The Neumann gap of an octomino

· A B C
D E F ·
G · H ·

With ∂ψ/∂n = 0 on the boundary of these 8 unit squares, the continuum −∇² has λ₁ = 0. Bound λ₂. Does the Payne–Weinberger bound for convex regions survive?

Bounds are rounded outwards (lower ones down, upper ones up). Widths come from the printed bounds.

Let m be the mean of ψ on a square. Over adjacent pairs, Σ(m − m′)² ≤ ∫|∇ψ|², and the variance within the squares is at most ∫|∇ψ|²/π². Adding the variances between and within them gives 1/λ₂ ≤ 1/a + 1/π², where a is the gap of the squares' graph Laplacian.

Dropping BF leaves a tree. Join every pair of squares by its path. By Cauchy–Schwarz, 8/a is at most the largest total length of the paths through one link.

link | smaller side | sizes | each side's summed distances to it | total length
AE | ABC | 3, 5 | 3, 6 | 3×5 + 5×3 + 3×6 = 48
AB | BC | 2, 6 | 1, 11 | 2×6 + 6×1 + 2×11 = 40
DE | DG | 2, 6 | 1, 9 | 2×6 + 6×1 + 2×9 = 36
EF | FH | 2, 6 | 1, 9 | 2×6 + 6×1 + 2×9 = 36
BC | C | 1, 7 | 0, 17 | 7 + 17 = 24
DG | G | 1, 7 | 0, 15 | 7 + 15 = 22
FH | H | 1, 7 | 0, 15 | 7 + 15 = 22

So a ≥ 1/6 and λ₂ ≥ 0.163. The full Laplacian has the diagonal (2, 3, 1, 2, 3, 3, 1, 1). With 0.343 taken off it, the pivots are 1.66, 2.05, 0.170, 1.66, 0.765, −5.19, 0.125, 0.0034. Only F's is negative, so a > 0.343 and λ₂ ≥ 0.331. From above, try a bilinear ψ with these corner values:

  ·  −1  −4 −10 −13
 14   5  −3  −9 −13
 16  12  −4  −7   ·
 18  19  −7  −7   ·

Summed from A to H, ∫|∇ψ|² = (280 + 222 + 76 + 400 + 982 + 132 + 160 + 36)/6 = 1144/3, ∫ψ² = (154 + 1632 + 4594 + 5164 + 700 + 1254 + 9580 + 1422)/36 = 6125/9 and ∫ψ = 0. Without its mean, ψ gives λ₂ ≤ 0.561. On triangles of diameter h, Crouzeix–Raviart elements with Liu's correction, and conforming linear ones, give these lower and upper bounds:

h | edges | lower | upper | width/upper | time
1 | 56 | 0.404 | 0.567 | 29% | 8 ms
1/2 | 208 | 0.443 | 0.506 | 12% | 20 ms
1/4 | 800 | 0.460 | 0.485 | 5.2% | 30 ms
1/8 | 3136 | 0.4670 | 0.4765 | 2.0% | 0.1 s (also bounding λ₃ to λ₆)

The farthest corners are 4 apart across and 3 in height. For a convex region, Payne and Weinberger would give λ₂ ≥ π²/25 ≥ 0.394. Here it happens to hold, since λ₂ ≥ 0.4670.